Free energy of the hard-core lattice gas on a two-dimensional net with coordination 3 and 6

The infinite net has sites A, B and C in each cell (x,y). The bonds are A–B(−1,0), A–C, A–C(0,−1), B–C, B–C(0,−1), C–C(0,1) and their translates, where a bare letter means cell 0. Each site holds n = 0 or 1 particles. The Boltzmann weight has a factor (1 − nᵢnⱼ) for each bond and 5^nᵢ for each site. Z sums these weights on a box of N sites with free boundaries. Bound p = lim (ln Z)/N, which is −βf per site.

Bounds are rounded outwards (lower ones down, upper ones up). Gaps and percentages come from the printed numbers.

Give the states 0, 1 independent probabilities (1, 0) on A and C; (1/6, 5/6) on B, which breaks no exclusion. By Gibbs–Bogoliubov, p is at least any state's entropy plus its mean log weight, here 0.1502 + (5/18) ln 5, so p ≥ 0.5972.

Order the sites by y, then x, then letter, and write the weight as a product of one factor W per site, which depends on that site and on a few earlier ones, its shield. Summing over the last site turns its W into a number R(shield), and so on backwards, so each site multiplies Z by between min R and max R. Moving a positive factor from some sites in one W to their translates in another leaves p unchanged, and can make R more even. Each site is numbered 0, and its shield 1, 2, … is the first k of its list, but always includes those before the semicolon, with which it interacts.
A: B(−1,0), C(0,−1); C(−1,0), C(1,−1), C(2,−1), C(−2,0), C(3,−1), C(−3,0), C(4,−1), C(−4,0)
B: C(0,−1); C(1,−1), A, C(−1,0), C(2,−1), C(−2,0), C(3,−1), C(−3,0), C(4,−1), C(−4,0)
C: B, A, C(0,−1); C(−1,0), C(1,−1), C(2,−1), C(−2,0), C(3,−1), C(−3,0), C(4,−1)
States that break an exclusion within the shield cannot occur, and are left out.

With nothing moved, only the sites that interact with site 0 matter.
A: W = (1 − n₀n₁)(1 − n₀n₂) · 5^n₀, so R(00) = 1 + 5 = 6, R(01) = R(10) = R(11) = 1.
B: W = (1 − n₀n₁) · 5^n₀, so R(0) = 1 + 5 = 6, R(1) = 1.
C: With the exclusion already obeyed on 1–3 and 2–3, W = (1 − n₀n₁)(1 − n₀n₂)(1 − n₀n₃) · 5^n₀, so R(000) = 1 + 5 = 6, and otherwise R = 1.
Hence 1 × 1 × 1 ≤ e^(3p) ≤ 6 × 6 × 6, and 0.000 ≤ p ≤ 1.792.

At k = 1, move factors from 1 of A to 0 of B; 2 of A to 0 of C; 1 of B to 0 of C; 2 of C to 0 of A; 1 of C to 0 of B and 3 of C to 0 of C.
A: W = (1 − n₀n₁)(1 − n₀n₂) · 5^n₀ · (7/3)^(n₁ + n₂) · (4/5)^n₀, so R(00) = 1 + 4 = 5, R(01) = R(10) = 7/3, R(11) = 49/9.
B: W = (1 − n₀n₁) · 5^n₀ · (3/7)^n₀ · (8/3)^n₁ · (4/5)^n₀, so R(0) = 1 + 12/7 = 19/7, R(1) = 8/3.
C: With the exclusion already obeyed on 1–3 and 2–3, W = (1 − n₀n₁)(1 − n₀n₂)(1 − n₀n₃) · 5^n₀ · (3/7)^n₀ · (3/8)^n₀ · (5/4)^(n₁ + n₂) · (2/3)^(n₀ − n₃), so R(000) = 1 + 15/28 = 43/28, R(001) = 3/2, R(010) = R(100) = 5/4, R(110) = 25/16.
Hence 7/3 × 8/3 × 5/4 ≤ e^(3p) ≤ 49/9 × 19/7 × 25/16, and 0.683 ≤ p ≤ 1.047.

At k = 4, move factors from 1 of A to 0 of B; 2 of A to 0 of C; 1 of B to 0 of C; 2 of B to 0 of C; 3 of C to 0 of C; 1,2 of A to 0,2 of B and 1,2 of B to 4,0 of C.
A: With the exclusion already obeyed on 1–3, W = (1 − n₀n₁)(1 − n₀n₂) · 5^n₀ · 6^(n₁ − n₁n₂ + n₂), and R = 1 + 5 = 6 always.
B: With the exclusion already obeyed on 1–3, W = (1 − n₀n₁) · 5^n₀ · (1/6)^(n₀ − n₀n₂) · (9/5)^n₁ · (3/10)^(−n₁n₂ + n₂), so R(0000) = R(0001) = R(0010) = R(0011) = 1 + 5/6 = 11/6, and otherwise R = 9/5.
C: With the exclusion already obeyed on 1–3 and 2–3, W = (1 − n₀n₁)(1 − n₀n₂)(1 − n₀n₃) · 5^n₀ · (1/6)^n₀ · (5/9)^(2n₀ − n₃) · (10/3)^(n₀ − n₀n₄), so R(0000) = 1 + 625/729 = 1354/729, R(0001) = 1 + 125/486 = 611/486, R(0010) = R(0011) = 9/5, and otherwise R = 1.
Hence 6 × 9/5 × 1 ≤ e^(3p) ≤ 6 × 11/6 × 1354/729, and 0.793 ≤ p ≤ 1.006.

Next, arbitrary moved factors are optimized for each side separately, the lower one by a local search. The upper bound is then the Markov entropy decomposition, which replaces the entropy per site by that of a site given its shield. Gaps are relative to Δ ≈ 0.869, the midpoint of the best bounds.
k | shield states | p ≥ | p ≤ | gap/Δ | time
1 | 11 | 0.812 | 0.945 | 15% | 0.1 s
2 | 13 | 0.812 | 0.913 | 12% | 0.1 s
3 | 17 | 0.834 | 0.876 | 4.8% | 0.09 s
4 | 34 | 0.8651 | 0.8732 | 0.93% | 0.1 s
6 | 136 | 0.8685 | 0.8719 | 0.39% | 0.2 s
8 | 544 | 0.86924 | 0.86967 | 0.049% | 0.7 s
10 | 2,176 | 0.86924 | 0.86955 | 0.036% | 17 s

Adding C(1,−1) for A, C(−1,0) for B and C(−1,0) for C at k = 4 divides the gap by 5.2, while adding C(1,−1) for B at k = 2 removes 24% of it. The Bethe approximation, 0.8828, lies 1.5% of Δ above the best upper bound. At k = 8, the upper bound is 1.792 with nothing moved, 0.9441 with one-site factors, 0.87159 with pairs, 0.86968 with triples and 0.86967 with four-site factors, as with all factors.

The local distribution that attains the k = 10 upper bound has, uncertified, ⟨nᵢ⟩ = 0.327, against 0.278 in the product state. With the weight 5^(nᵢ) changed to w^(nᵢ), the bounds on p are these.
w | product state ≥ | k = 8 ≥ | k = 8 ≤
2 | 0.366 | 0.590537 | 0.590597
3 | 0.462 | 0.70831 | 0.70863
4 | 0.536 | 0.7899 | 0.7978
5 | 0.597 | 0.86924 | 0.86967
6 | 0.648 | 0.901 | 0.930
8 | 0.732 | 0.989 | 1.028
15 | 0.923 | 1.185 | 1.251